Band minimum with Rashba spin–orbit coupling and a Zeeman term, in a centred rectangular lattice with plane group cm

A spin-½ particle in the infinite plane has H = p² + p₁σy − p₂σx + 0.5 σz + V, where p₁ and p₂ are the components of −i∇ along ∇x and across it (on the side of ∇y), and

V = −0.8 C₁ + 0.5 C₂ + 0.8 C₃
C₁ = cos x sin y
C₂ = cos 2y
C₃ = sin 2y

The coordinates are the phases bᵢ·r of the conventional cell's reciprocal basis, so ∇² = ∂x² + 0.5∂y², with energies in units of ħ²b₁²/2m. Reciprocal vectors G = (h, j) have integer entries with h + j even, and |G|² = h² + 0.5j². Bound its least energy E₁ over all Bloch vectors. Γ is the point k = 0.

Bounds are rounded outwards (lower ones down, upper ones up), and squared distances are rounded up. Percentages come from the printed numbers.

Term by term V ≥ −(0.8×1 + 0.5×1 + 0.8×1) = −2.1, and subdividing the cell proves V ≥ v = −1.67. First bound E₀, the least energy of p² + V, whose eigenfunction is positive and so fully symmetric.

function | t = p² | mean square
f₁ = 1 | 0 | 1
f₂ = cos x cos y | 1.5 | 1/4
f₃ = cos x sin y | 1.5 | 1/4
f₄ = cos 2y | 2 | 1/2
f₅ = sin 2y | 2 | 1/2
f₆ = cos x cos 3y | 5.5 | 1/4
f₇ = cos 4y | 8 | 1/2
f₈ = sin 4y | 8 | 1/2

C₁f₁ = f₃
C₂f₁ = f₄
C₃f₁ = f₅
Vf₁ = −0.8 f₃ + 0.5 f₄ + 0.8 f₅
C₁f₅ = (1/2) f₂ − (1/2) f₆
C₂f₅ = (1/2) f₈
C₃f₅ = (1/2) f₁ − (1/2) f₇
Vf₅ = 0.4 f₁ − 0.4 f₂ + 0.4 f₆ − 0.4 f₇ + 0.25 f₈

Orthogonal to f₁ and f₅, p² + V ≥ t + v ≥ 1.5 − 1.67 = −0.17. So E = −0.621 is a lower bound if the Schur complement of p² + V − E on f₁ and f₅ is nonnegative. Each other function lowers that by at most the product of its couplings over t + v − E, which leaves [[a, b], [b, c]], with
a = 0.621 − 0.16/0.451 − 0.125/0.951 ≥ 0.1347
c = 1.3105 − 0.04/0.451 − 0.04/4.451 − 0.11125/6.951 ≥ 1.1968
b = 0.4
As a > 0 and ac ≥ b², E₀ ≥ −0.621. From above, f₁ + u f₅ has energy (0.8 u + u²)/(1 + 0.5 u²), and u = −0.37 gives E₀ ≤ −0.148. More functions give −0.3478 ≤ E₀ ≤ −0.3477.

Without V the least energy is min [p² − √(p² + 0.25)] = −0.5, so E₁ ≥ −2.170. Multiplying the minimizing spinor plane wave by that eigenfunction gives E₁ ≤ E₀ − 0.5 ≤ −0.847. Completing squares, H = (p₁ + 0.5σy)² + (p₂ − 0.5σx)² − 0.5 + 0.5σz + V. A gauge field, even a matrix one, can't bring the kinetic energy below that of the spinor's modulus, so this diamagnetic inequality gives E₁ ≥ E₀ − 0.5 − 0.5 ≥ −1.348. Or give a share s of p² to the spin terms and the rest to V, and add the two parts' least energies. These rows include the best of s = 0.1, 0.2, …, 0.9:

s | spin part ≥ | lattice part ≥ | E₁ ≥
0.3 | −0.909 | −0.479 | −1.388
0.5 | −0.625 | −0.617 | −1.242
0.7 | −0.533 | −0.821 | −1.354

V's symmetries, with the spin turned to match and time reversed for each reflection, leave 1/2 of the zone, a quadrilateral with corners (3/4, 0), (1/4, 1), (−1/4, 1) and (−3/4, 0). Keep 86 spinor waves, and use H ≥ p² − |p| − 2.17 on the rest, with |p| ≥ |G| − max |k|, in a Schur complement at energy 0.6, to get a lower matrix. Cut the domain into cells, and let μ be the lower matrix's least eigenvalue at k, which is at most the lowest band there. For any point c, μ − |k − c|² is concave in k, so its least value at the corners bounds the whole cell. With rounded entries, eight triangles give E₁ ≥ −1.150:

corners | μ there | c | squared distance to c | least difference
(−3/8, 0), (−1/2, 1/2), (−3/4, 0) | −1.014, −1.013, −1.016 | (−0.57, 0.18) | 0.055, 0.057, 0.049 | −1.070
(0, 0), (−1/2, 1/2), (−3/8, 0) | −1.004, −1.013, −1.014 | (−0.26, 0.26) | 0.102, 0.087, 0.048 | −1.106
(0, 0), (−1/4, 1), (−1/2, 1/2) | −1.004, −1.008, −1.013 | (−0.13, 0.5) | 0.142, 0.140, 0.137 | −1.150
(1/4, 1/2), (−1/4, 1), (0, 0) | −1.012, −1.008, −1.004 | (−0.12, 0.51) | 0.137, 0.137, 0.145 | −1.149
(1/4, 1/2), (1/4, 1), (−1/4, 1) | −1.012, −1.016, −1.008 | (0.01, 0.76) | 0.092, 0.087, 0.097 | −1.105
(1/2, 1/2), (1/4, 1), (1/4, 1/2) | −1.013, −1.016, −1.012 | (0.37, 0.75) | 0.049, 0.046, 0.046 | −1.062
(3/4, 0), (1/4, 1/2), (0, 0) | −1.008, −1.012, −1.004 | (0.38, 0.01) | 0.137, 0.137, 0.145 | −1.149
(3/4, 0), (1/2, 1/2), (1/4, 1/2) | −1.008, −1.013, −1.012 | (0.5, 0.25) | 0.094, 0.032, 0.094 | −1.106

Ritz's value at about (−0.598, 0), found by the bisection below, gives E₁ ≤ −1.016774. The slack is the distance to the best upper bound, as a share of E₀ − E₁ ≈ 0.669. Now bisect the worst cell repeatedly, each half keeping its parent's bound if that is better. Here the corner values and distances aren't rounded.

method | E₁ ≥ | slack | time
diamagnetic | −1.348 | 50% | –
sharing, s = 0.5 | −1.242 | 34% | –
two triangles | −1.574 | 83% | 14 ms
eight triangles | −1.147 | 19% | 81 ms
30 triangles | −1.046 | 4.4% | 0.3 s
120 triangles | −1.0200 | 0.48% | 1.3 s
500 triangles | −1.016785 | 0.0016% | 4.5 s

So −1.016785 ≤ E₁ ≤ −1.016774. At Γ the band is at least −1.004, so the minimum isn't there. The spin terms gain between 1.33 and 1.34 times what they do without V. At other couplings:

spin–orbit terms times | E₀ − E₁ | without V | a near-best k
0.5 | [0.531, 0.532] | 0.500 | (0, 0)
1 | [0.668, 0.670] | 0.500 | (−0.60, 0)
1.5 | [1.010, 1.011] | 0.674 | (−0.67, 0.02)